Contact forces on a line: energy bounds for ABC with masses 2 : 1 : 1

Particles on a continuous line, at zero total momentum, have H = Σpᵢ²/2mᵢ − Σgᵢⱼ δ(xᵢ − xⱼ), with ħ = 1, masses m_A = 2, m_B = 1 and m_C = 1, and couplings g_AC = 1, g_BC = 1 and g_AB = 1, 2 or 5. Bound the bottom E of the spectrum of ABC, and test its stability.

Bounds given as decimals are rounded outwards (lower ones down, upper ones up), and decimal values of ε down. Percentages come from the printed numbers.

Pairs. If the kinetic energy is shared out as Σaᵢⱼpᵢⱼ², with pᵢⱼ conjugate to xᵢ − xⱼ, each attractive pair contributes at least −g²/4a. With μ the reduced mass, the naive a = 1/(4μ) drops the pairs' overall motion, and Hall and Post's a = (mᵢ + mⱼ)/(2μΣm) does not. Their optimized version also mixes spectators' momenta into each pᵢⱼ (particles are numbered alphabetically). Percentages are gaps to the best upper bound, relative to its size.
For g_AB = 1, the attractive pairs AB, AC and BC get a = (3/8, 3/8, 1/2) and E ≥ −2/3 − 2/3 − 1/2 = −11/6 (50%), or a = (9/16, 9/16, 1/2) and E ≥ −4/9 − 4/9 − 1/2 = −25/18 (14%). With p₁₂ = (p₁ − p₂)/2 + (1/8)p₃, p₁₃ = (p₁ − p₃)/2 + (1/8)p₂ and p₂₃ = (p₂ − p₃)/2, the shares can be a = (0.5289, 0.5289, 0.5867), rounded down, and E ≥ −1.372 (12%).
For g_AB = 2, the attractive pairs AB, AC and BC get a = (3/8, 3/8, 1/2) and E ≥ −8/3 − 2/3 − 1/2 = −23/6 (62%), or a = (9/16, 9/16, 1/2) and E ≥ −16/9 − 4/9 − 1/2 = −49/18 (15%). With p₁₂ = (p₁ − p₂)/2 + (1/8)p₃, p₁₃ = (p₁ − p₃)/2 + (2/7)p₂ and p₂₃ = (p₂ − p₃)/2 + (3/16)p₁, the shares can be a = (0.6847, 0.4341, 0.4645), rounded down, and E ≥ −2.575 (8.8%).
For g_AB = 5, the attractive pairs AB, AC and BC get a = (3/8, 3/8, 1/2) and E ≥ −50/3 − 2/3 − 1/2 = −107/6 (87%), or a = (9/16, 9/16, 1/2) and E ≥ −100/9 − 4/9 − 1/2 = −217/18 (26%). With p₁₂ = (p₁ − p₂)/2 + (5/34)p₃, p₁₃ = (p₁ − p₃)/2 + (11/25)p₂ and p₂₃ = (p₂ − p₃)/2 + (83/210)p₁, the shares can be a = (0.74465, 0.36205, 0.36831), rounded down, and E ≥ −9.763 (2.1%).

Orderings. Cut space into the orderings of the particles, and split each contact's g into shares y and y′ for the two orderings that meet there. In one ordering, give the particles numbers u that step up by y from left to right. Completing the squares |∂ᵢΨ + 2mᵢuᵢΨ|², with Σmu shifted to 0, absorbs those shares and leaves the energy ε = −2[Σmu² − (Σmu)²/Σm], so E ≥ min ε. One choice is y = g/2. Another is Barta's, 2mᵢuᵢ = −∂ᵢ ln ψ for ψ = exp(−Σκᵢⱼ|xᵢ − xⱼ|) with κ = μg, and then ε is ψ's local energy. Mirror images are counted together.
For g_AB = 1, κ = 2/3 (AB), 2/3 (AC) and 1/2 (BC).
ordering | ε for y = g/2 | 2mu from ψ | its ε
ABC | −11/8 | −4/3, 1/6, 7/6 | −41/36
ACB | −11/8 | −4/3, 1/6, 7/6 | −41/36
BAC | −1 | −7/6, 0, 7/6 | −49/36
Halving is limited by ABC, where u = (0, 1/2, 1) and E ≥ −2[5/4 − (3/2)²/4] = −11/8 (13%). Barta's choice is limited by BAC, and gives E ≥ −49/36 (11%).
For g_AB = 2, κ = 4/3 (AB), 2/3 (AC) and 1/2 (BC).
ordering | ε for y = g/2 | 2mu from ψ | its ε
ABC | −27/8 | −2, 5/6, 7/6 | −73/36
ACB | −11/8 | −2, 1/6, 11/6 | −97/36
BAC | −19/8 | −11/6, 2/3, 7/6 | −89/36
Halving is limited by ABC, where u = (0, 1, 3/2) and E ≥ −2[13/4 − (5/2)²/4] = −27/8 (43%). Barta's choice is limited by ACB, and gives E ≥ −97/36 (14%).
For g_AB = 5, κ = 10/3 (AB), 2/3 (AC) and 1/2 (BC).
ordering | ε for y = g/2 | 2mu from ψ | its ε
ABC | −123/8 | −4, 17/6, 7/6 | −313/36
ACB | −11/8 | −4, 1/6, 23/6 | −409/36
BAC | −11 | −23/6, 8/3, 7/6 | −353/36
Halving is limited by ABC, where u = (0, 5/2, 3) and E ≥ −2[61/4 − (11/2)²/4] = −123/8 (61%). Barta's choice is limited by ACB, and gives E ≥ −409/36 (19%).

Best shares. Maximizing min ε, with y + y′ ≥ g at each contact, is a convex problem, whose solution is rounded here. The last column compares its multipliers with the orderings' probabilities in the best one-term trial state shown below, each rounded so that they add up to 1. For g_AB = 1:
ordering | y | ε | probability
ABC | 0.447, 0.5 | −1.222 | 0.307 / 0.318
ACB | 0.447, 0.5 | −1.222 | 0.306 / 0.318
BAC | 0.553, 0.553 | −1.224 | 0.387 / 0.364
So E ≥ −1.224, and with six decimals in y, E ≥ −1.22225 (0.083%, 0.05 s).
For g_AB = 2:
ordering | y | ε | probability
ABC | 0.963, 0.228 | −2.372 | 0.337 / 0.360
ACB | 0.556, 0.772 | −2.371 | 0.256 / 0.240
BAC | 1.037, 0.444 | −2.370 | 0.407 / 0.400
So E ≥ −2.372, and with six decimals in y, E ≥ −2.3705 (0.16%, 0.01 s).
For g_AB = 5:
ordering | y | ε | probability
ABC | 2.484, −0.709 | −9.573 | 0.396 / 0.413
ACB | 0.969, 1.709 | −9.571 | 0.159 / 0.141
BAC | 2.516, 0.031 | −9.575 | 0.445 / 0.446
So E ≥ −9.575, and with six decimals in y, E ≥ −9.574 (0.15%, 0.01 s).

Upper bounds. The state exp(−Σ c × gap between neighbours) is continuous if each rate c depends only on the two groups that the gap separates, and an ordering then has weight Π1/c, as does its mirror image.
For g_AB = 1, ψ has c = 4/3 (A|BC), 7/6 (B|AC) and 7/6 (C|AB), and the weighted mean of its ε gives E ≤ −1.219. A sum of six such terms gives −1.22124 (0.7 s).
For g_AB = 2, ψ has c = 2 (A|BC), 11/6 (B|AC) and 7/6 (C|AB), and the weighted mean of its ε gives E ≤ −85/36. Rates (2, 1.8, 1.2) give −2.3640, and a sum of six such terms gives −2.3666 (1 s).
For g_AB = 5, ψ has c = 4 (A|BC), 23/6 (B|AC) and 7/6 (C|AB), and the weighted mean of its ε gives E ≤ −9.533. Rates (4.1, 3.8, 1.3) give −9.552, and a sum of six such terms gives −9.560 (0.4 s).

Result. The same method bounds the fragments, whose energies are the break-up thresholds. For g_AB = 1, −1.22225 ≤ E ≤ −1.22124. The thresholds obey E(AB) ≥ −1/3, E(AC) ≥ −1/3 and E(BC) ≥ −1/4, so ABC is stable by at least 0.88. For g_AB = 2, −2.3705 ≤ E ≤ −2.3666. The thresholds obey E(AB) ≥ −4/3, E(AC) ≥ −1/3 and E(BC) ≥ −1/4, so ABC is stable by at least 1.0. For g_AB = 5, −9.574 ≤ E ≤ −9.560. The thresholds obey E(AB) ≥ −25/3, E(AC) ≥ −1/3 and E(BC) ≥ −1/4, so ABC is stable by at least 1.2.